Two-photon Rabi model with a Kerr term: fifth level of a sector

A doublet (σz = ±1, σ₊ = σ₋† = |↑⟩⟨↓|) couples to an untruncated oscillator a. In units of a's quantum,
H = a†a + σz + 0.05a†²a² + 0.25(a² + a†²)(σ₊ + σ₋).
Enclose the fifth-lowest eigenvalue E among the states that H connects to |0,↓⟩ (no quanta).

Bounds are rounded outwards (lower ones down, upper ones up). Gaps come from the printed numbers.

a²σ₊ annihilates |0,↓⟩, and a†²σ₊ and a†²σ₋ alternately generate |0,↓⟩, |2,↑⟩, |4,↓⟩, |6,↑⟩, |8,↓⟩, …. In this chain d(n) = ⟨n|H|n⟩ and β(n) = ⟨n−1|H|n⟩², counting sites from 0.
|4j,↓⟩: d(2j) = 4j − 1 + 0.05(4j)(4j−1) = 0.8j² + 3.8j − 1, β(2j) = 0.0625(4j)(4j−1).
|4j+2,↑⟩: d(2j+1) = (4j+2) + 1 + 0.05(4j+2)(4j+1) = 0.8j² + 4.6j + 3.1, β(2j+1) = 0.0625(4j+2)(4j+1).
Thus d = −1, 3.1, 3.6, 8.5, 9.8, 15.5, 17.6, 24.1, … and β = 0, 0.125, 0.75, 1.875, 3.5, 5.625, 8.25, 11.375, ….

For any weight q > 0, a link can lower the energy by at most qψ(n)² + (β/q)ψ(n−1)², by a completed square. So H ≥ diag R, with R(n) = d(n) − q(n) − β(n+1)/q(n+1) and q(0) = 0. For the tail, q(2j) = 0.25(4j) and q(2j+1) = 0.2(4j+2) give
R(2j) = 0.8j² + 3.8j − 1 − 0.25(4j) − 0.3125(4j+1) = 0.8j² + 1.55j − 1.3125,
R(2j+1) = 0.8j² + 4.6j + 3.1 − 0.2(4j+2) − 0.25(4j+3) = 0.8j² + 2.8j + 1.95.
Beyond site 9, R(n) ≥ R(10) = 26.4375 ≥ x = 10.426, so there the pivots of H − x, eliminated inwards by p(n) = d(n) − x − β(n+1)/p(n+1), are at least q(n). From q(10) = 5, rounding down:
p(9): 23.874 − 23.75/5 → 19.124
p(8): 16.574 − 19.125/19.124 → 15.573
p(7): 13.674 − 15/15.573 → 12.71
p(6): 7.174 − 11.375/12.71 → 6.279
p(5): 5.074 − 8.25/6.279 → 3.76
p(4): −0.626 − 5.625/3.76 → −2.123
p(3): −1.926 + 3.5/2.123 → −0.278
p(2): −6.826 + 1.875/0.278 → −0.082
p(1): −7.326 + 0.75/0.082 → 1.82
p(0): −11.426 − 0.125/1.82 → −11.495
With four negative pivots, Sylvester's law of inertia allows at most four levels below x, so E ≥ 10.426.

Cutting the chain after site 9 can only raise each level (Ritz). At x = 10.428, rounding up:
p(9): 23.872 → 23.872
p(8): 16.572 − 19.125/23.872 → 15.771
p(7): 13.672 − 15/15.771 → 12.721
p(6): 7.172 − 11.375/12.721 → 6.278
p(5): 5.072 − 8.25/6.278 → 3.758
p(4): −0.628 − 5.625/3.758 → −2.124
p(3): −1.928 + 3.5/2.124 → −0.28
p(2): −6.828 + 1.875/0.28 → −0.131
p(1): −7.328 + 0.75/0.131 → −1.602
p(0): −11.428 + 0.125/1.602 → −11.349
Five are negative, so E < 10.428.

Likewise, with more digits and enough sites to converge, for levels 1 to 6:
level | uncoupled | lower | upper
1 | −1 | −1.0316 | −1.0315
2 | 3.1 | 2.3347 | 2.3348
3 | 3.6 | 3.9853 | 3.9854
4 | 8.5 | 7.1789 | 7.1790
5 | 9.8 | 10.4270 | 10.4271
6 | 15.5 | 13.8508 | 13.8509
Levels 2 and 3 stay at least 1.65 apart.

Levels 4 to 6 have the mean spacing D ≈ 3.34. Each row is a separate certificate, whose pivots keep more digits than the worked ones.
last site kept | lower (pivots) | upper (chain cut there) | gap/D | time
4 | 9.97 | 11.22 | 0.37 | 4 ms
5 | 10.16 | 10.59 | 0.13 | 4 ms
6 | 10.22 | 10.45 | 0.069 | 4 ms
8 | 10.42625 | 10.42717 | 2.8e-4 | 7 ms
9 | 10.427041 | 10.427067 | 7.8e-6 | 5 ms
11 | 10.427062889 | 10.427062914 | 7.5e-9 | 6 ms

The uncertified eigenvector's largest weights are 46% on |6,↑⟩, 35% on |8,↓⟩ and 14% on |10,↑⟩, with ⟨a†a⟩ ≈ 7.43 and ⟨σz⟩ ≈ 0.196.